The mixture A₃B in a two-dimensional trap, with Coulomb forces

Three bosons A of mass 1 and one particle B of mass 1 move in ℝ², each with p²/2m + ½mx² (ħ = ω = 1). A pair at distance r has V = 1/r for AA and V = 1.5/r for AB. E is the ground-state energy.

Bounds, including those on the pairs' levels, are rounded outwards (lower ones down, upper ones up). The gap and its percentage come from the printed numbers.

The total mass is 3 + 1 = 4. Post's identity makes H − 1 a sum of pair terms ½wp² + ½kr² + V, with k = mm′/4 and w = (m + m′)²/(4mm′). Bazley's projection certifies their levels.
pair | number | k | w | √(wk) | first order | level ≥
AA | 3 | 1/4 | 1 | 0.5000 | 0.5000 + 1.2533 | 1.3598
AB | 3 | 1/4 | 1 | 0.5000 | 0.5000 + 1.8800 | 1.6589
So E ≥ 1 + 3 × 1.3598 + 3 × 1.6589 = 10.0561.

The internal kinetic energy of A₃ can be reshared, since any normalized mix of pᵢ − P/N, pⱼ − P′/N′ and two species' relative momentum is conjugate to r, with P and P′ their total momenta. A share s from N bosons of total mass M gives like pairs w = 4s/M, and n unlike pairs √w = Σ√(s(N − 1)²/Mn) + √((M + M′)²/4MM′n). A gives 0.74 (was 3/4) to AA and 0.26 (was 1/4) to AB (0.34 s to optimize).
pair | w, rounded down | √(wk) | first order | level ≥
AA | 0.74 × 4/3 ≥ 0.98666 | 0.4967 | 0.4967 + 1.2575 | 1.3572
AB | [√(0.26 × 4/9) + √(4/9)]² ≥ 1.0132 | 0.5033 | 0.5033 + 1.8738 | 1.6615
Now E ≥ 1 + 3 × 1.3572 + 3 × 1.6615 = 10.0561.

From above take exp(−½Σar²), with a = 0.12 for AA and 0.088 for AB. A pair has ⟨r²⟩ = R and ⟨1/r⟩ = √(π/R), where R is its resistance in a network of conductances a. Modes within A have stiffness 3 × 0.12 + 1 × 0.088 = 0.448. Energies are rounded up.
pair | R | (1/2)a(1/m + 1/m′) | (1/2)kR | ⟨V⟩ | all such pairs
AA | 2/0.448 ≈ 4.4643 | 0.1200 | 0.5581 | 0.8389 | 4.5510
AB | (2/3)/0.448 + 1/0.2640 ≈ 5.276 | 0.0880 | 0.6595 | 1.1575 | 5.7150
With the centre of mass, E ≤ 11.2660.

So 10.0561 ≤ E ≤ 11.2660. The gap 1.2099 is 20% of the trial state's Σ|⟨V⟩| = 5.99, and resharing gained nothing. Gaussians of the unrounded widths overshoot the reshared levels by totals of 0.4509 for AA and 0.7546 for AB, leaving 0.0044 for the trial state's extra kinetic energy and rounding.

Scaling every V gives:
V for AB | A's share to AB | Post | reshared | upper
0.3/r | 0.23 | 5.649 | 5.649 | 5.751
6/r | 0.25 | 20.075 | 20.074 | 25.456